Temple and Schur bounds for Fe₄ as a sulfide-bridged cubane

All 4 sites are Fe²⁺ (s = 2). H = Σ J Sᵢ·Sⱼ over 6 bonds (model values, cm⁻¹):
J = 100 on 1–2, 1–3, 2–4
J = 90 on 1–4, 3–4
J = 80 on 2–3
Bound E(S), the lowest energy of total spin S, and find the ground state's spin.

Bounds are rounded outwards (lower ones down, upper ones up), and the squared elements w and the terms of Schur's sum are rounded up. Errors and differences come from the printed numbers.

With S(…) summing spins, H is H₀ = 80 S₂·S₃ + 100 S₁·S(2,3) + 90 S(1,2,3)·S₄ plus V = 10 S₂·S₄. If S(2,3) and S(1,2,3) have spins a and b, H₀ has Kambe's levels ε = −10 a(a+1) + 5 b(b+1) + 45 S(S+1) − 1050. Also 10 S₂·S₄ ≥ −10×2×(2 + 1) = −60.

By Weyl, a sector's nth level is at least its nth ε − 60; ρ is this bound for n = 2. Its first Kambe state has ⟨H⟩ = η ≥ E, where each bond of V adds J × projection factors × the dot product of the groups it joins. V's squared elements w to other states follow from 6j symbols, and only nonzero ones are listed. Temple gives E ≥ η − Σw/(ρ − η) if η < ρ. The Schur complement gives E ≥ L if L < ρ and Σ w/(ε − 60 − L) ≤ η − L.

S = 0, 5 multiplets: (a, b) = (4, 2) at ε = −1220, (3, 2) at −1140, (2, 2) at −1080, (1, 2) at −1040, …
  η = −1220 + 10×(5/6)×(−6) = −1270, and ρ = −1200.
  To (3, 2) at −1140: w = 10²×9/7 < 128.6
  Temple: E ≥ −1270 − 128.6/70 ≥ −1271.84.
  Schur: L = −1271.8 works, as 128.6/71.8 ≤ 1.792 ≤ 1.8.

S = 1, 12 multiplets: (a, b) = (4, 2) at ε = −1130, (4, 3) at −1100, (3, 1) at −1070, (3, 2) at −1050, …
  η = −1130 + 10×(5/6)×(−5) = −3515/3, between −1171.667 and −1171.666, and ρ = −1160.
  To (4, 3) at −1100: w = 10²×5/9 < 55.56
  To (3, 1) at −1070: w = 10²×81/70 < 115.8
  To (3, 2) at −1050: w = 10²×25/28 < 89.29
  To (3, 3) at −1020: w = 10²×1/105 < 0.9524
  Temple: E ≥ −1171.667 − 261.6024/11.666 ≥ −1194.10, worse than Weyl's −1190.
  Schur: L = −1178.4 works, as 55.56/18.4 + 115.8/48.4 + 89.29/68.4 + 0.9524/98.4 ≤ 3.02 + 2.393 + 1.306 + 0.01 = 6.729 ≤ 6.733.

Diagonalization certifies −1271.29974 ≤ E(0) ≤ −1271.29973. Errors from that upper end, relative to η − E ≈ −1270 + 1271.29973 = 1.29973, with Schur and Ritz keeping the lowest Kambe states exactly:
  Weyl: ≥ −1280 (669%)
  Temple: ≥ −1271.84 (42%)
  1 state: ≥ −1271.8 (38%), ≤ −1270 (100%)
  2 states: ≥ −1271.3096 (0.76%), ≤ −1271.269 (2.4%)
  3 states: ≥ −1271.29991 (0.014%), ≤ −1271.29915 (0.045%)
Second-order perturbation theory, −1270 − 128.6/80 ≈ −1271.61, is too low by 24% of η − E.

For other spins Weyl gives E(2) ≥ −1010 from (4, 2), E(3) ≥ −740 from (4, 2), E(4) ≥ −380 from (4, 2), and no less for the rest. So S = 0 is lowest, by between −1178.4 + 1271.29973 = 92.89973 and −1171.666 + 1271.29974 = 99.63374 cm⁻¹.